Replacing the long-range repulsion in a C₁₀H₁₀ non-Kekulé diradical with one square by a short-range lower bound

The molecule is C₁₀H₁₀, with the SMILES [CH2]C(=C)C([CH2])=CC1=CC=C1. Its 10 carbons, numbered in that order, have one π orbital each, and the 10 bonds are 1–2–3, 4–5, 6–7–8–9–10, 2–4, 4–6 and 7–10. The Hamiltonian is H = −t Σ hᵢⱼ + U Σ nᵢ↑nᵢ↓ + Σ Vᵢⱼ(nᵢ − 1)(nⱼ − 1), where hᵢⱼ = Σσ (c†ᵢσ cⱼσ + h.c.) hops along a bond. Here t = 2.4 eV and U = 8 eV. The geometry is idealized as flat, with bonds of 1.4 Å, regular rings, radial bonds from the rings and 120° angles in the chains; 1–2–4–5, 2–4–6–7 and 4–6–7–10 are trans. The last sum has each pair of atoms once. At r Å apart, Vᵢⱼ is the screened form U/(2√(1 + 0.6117r²)) rounded to 0.01 eV, which at the shortest distances gives 2.70 eV at 1.40 Å, 2.17 eV at 1.98 Å and 1.87 eV at 2.42 Å.

E₀ is the lowest energy of this finite Pariser–Parr–Pople model with 10 π electrons. How much of the repulsion can a short-range model keep, while staying below it as an operator?

Bounds are rounded outwards (lower ones down, upper ones up), and the uniform repulsion W is rounded down. Errors come from the printed numbers.

Up to one-body terms the repulsion is ½Σᵢⱼ Vᵢⱼnᵢnⱼ, with Vᵢᵢ = U. Some of its rows are:
atom 1: 8.00, 2.70, 1.87, 1.87, 1.31, 1.66, 1.16, 0.94, 0.81, 0.94
atom 2: 2.70, 8.00, 2.70, 2.70, 1.87, 1.87, 1.31, 1.09, 0.89, 0.99
atom 3: 1.87, 2.70, 8.00, 1.87, 1.66, 1.31, 1.02, 0.92, 0.76, 0.81
atom 4: 1.87, 2.70, 1.87, 8.00, 2.70, 2.70, 1.87, 1.53, 1.15, 1.28
atom 5: 1.31, 1.87, 1.66, 2.70, 8.00, 1.87, 1.66, 1.67, 1.18, 1.17
atom 6: 1.66, 1.87, 1.31, 2.70, 1.87, 8.00, 2.70, 1.77, 1.42, 1.77
atom 7: 1.16, 1.31, 1.02, 1.87, 1.66, 2.70, 8.00, 2.70, 2.17, 2.70
atom 8: 0.94, 1.09, 0.92, 1.53, 1.67, 1.77, 2.70, 8.00, 2.70, 2.17

Put xᵢ = nᵢ − 1, so that Σxᵢ = 0; all eigenvalues below are on such neutral vectors. If V − W is positive semidefinite on them, dropping ½x·(V − W)x can only lower the energy. This is Onsager's argument, and it leaves the repulsion W and a one-body potential. The simpler model's ground state, tried in the full H, also gives an upper bound. A uniform on-site W can be as large as V's least eigenvalue, 4.626 eV, whose charge pattern is (0.17, −0.40, 0.14, 0.50, −0.17, −0.41, 0.45, −0.24, 0.18, −0.23). With W = 4.62 eV, the dropped term's mean in H's numerical ground state is spread over V's eigenvectors as follows.

eigenvalue v | ⟨x²⟩ along it | ½(v − 4.62)⟨x²⟩
4.626 | 0.5322 | 0.002
4.728 | 0.4620 | 0.025
5.101 | 0.4434 | 0.107
5.409 | 0.4047 | 0.160
5.713 | 0.2606 | 0.142
5.957 | 0.2287 | 0.153
6.666 | 0.2241 | 0.229
7.377 | 0.1103 | 0.152
11.100 | 0.0436 | 0.141

A small semidefinite program then chooses, for each of three ranges, a W that is positive semidefinite on neutral vectors and makes that mean nearly least, and V − W ⪰ 0 is checked exactly after rounding. The table has each entry where some W isn't 0.

atom or pair | V | W on-site | W up to one bond | W up to two bonds
1 | 8.00 | 5.83 | 5.54 | 6.76
2 | 8.00 | 4.11 | 5.37 | 6.50
3 | 8.00 | 5.80 | 6.05 | 6.34
4 | 8.00 | 4.23 | 5.36 | 6.07
5 | 8.00 | 5.49 | 5.41 | 5.67
6 | 8.00 | 4.93 | 5.47 | 5.41
7 | 8.00 | 4.23 | 5.00 | 6.48
8 | 8.00 | 4.75 | 5.67 | 6.67
9 | 8.00 | 4.94 | 6.18 | 7.45
10 | 8.00 | 4.75 | 5.62 | 7.14
1–2 | 2.70 | 0 | 0.27 | 1.42
2–3 | 2.70 | 0 | 0.53 | 1.28
2–4 | 2.70 | 0 | 0.41 | 1.10
4–5 | 2.70 | 0 | 0.31 | 0.71
4–6 | 2.70 | 0 | 0.41 | 0.61
6–7 | 2.70 | 0 | 0.33 | 0.70
7–8 | 2.70 | 0 | 0.29 | 1.37
7–10 | 2.70 | 0 | 0.14 | 1.62
8–9 | 2.70 | 0 | 0.70 | 1.87
9–10 | 2.70 | 0 | 0.69 | 2.06
1–3 | 1.87 | 0 | 0 | 0.72
1–4 | 1.87 | 0 | 0 | 0.49
2–5 | 1.87 | 0 | 0 | 0.23
2–6 | 1.87 | 0 | 0 | 0.16
3–4 | 1.87 | 0 | 0 | 0.41
4–7 | 1.87 | 0 | 0 | 0.20
5–6 | 1.87 | 0 | 0 | −0.11
6–8 | 1.77 | 0 | 0 | −0.02
6–10 | 1.77 | 0 | 0 | 0.18
7–9 | 2.17 | 0 | 0 | 1.24
8–10 | 2.17 | 0 | 0 | 1.27

Each interacting model's energy is certified by Barta's inequality in Lieb's cone of spin-reflection-positive states, in about 0.1 s. The best determinant found, which breaks spin symmetry with |n↑ − n↓| up to 0.74, gives −15.910 eV, which is 1.377 eV above the last row's upper bound. Errors are measured from that bound, as shares of this correlation energy.

W | largest eigenvalue of V − W | dropped term's mean in H's state | Σ⟨nᵢ↑nᵢ↓⟩ in the simpler model | E₀ ≥ | E₀ ≤ | lower bound's error
none (Hartree) | 11.10 | 7.370 | degenerate | −27.136 | – | 715%
uniform on-site | 6.48 | 1.111 | 1.50 | −18.486 | −17.190 | 87%
on-site | 6.29 | 0.874 | 1.45 | −18.221 | −17.222 | 68%
up to one bond | 4.67 | 0.354 | 1.40 | −17.658 | −17.270 | 27%
up to two bonds | 1.13 | 0.175 | 1.38 | −17.466 | −17.284 | 13%
all of V | 0.00 | 0.000 | 1.35 | −17.288 | −17.287 | –

Cutting V off in the fluctuations x, while keeping the one-body potential, isn't safe. Taking U alone or U and the bonds' Vᵢⱼ as W leaves least eigenvalues of −3.37 and −3.78 eV in V − W, and gives energies of about −14.250 and −17.039 eV, both above E₀.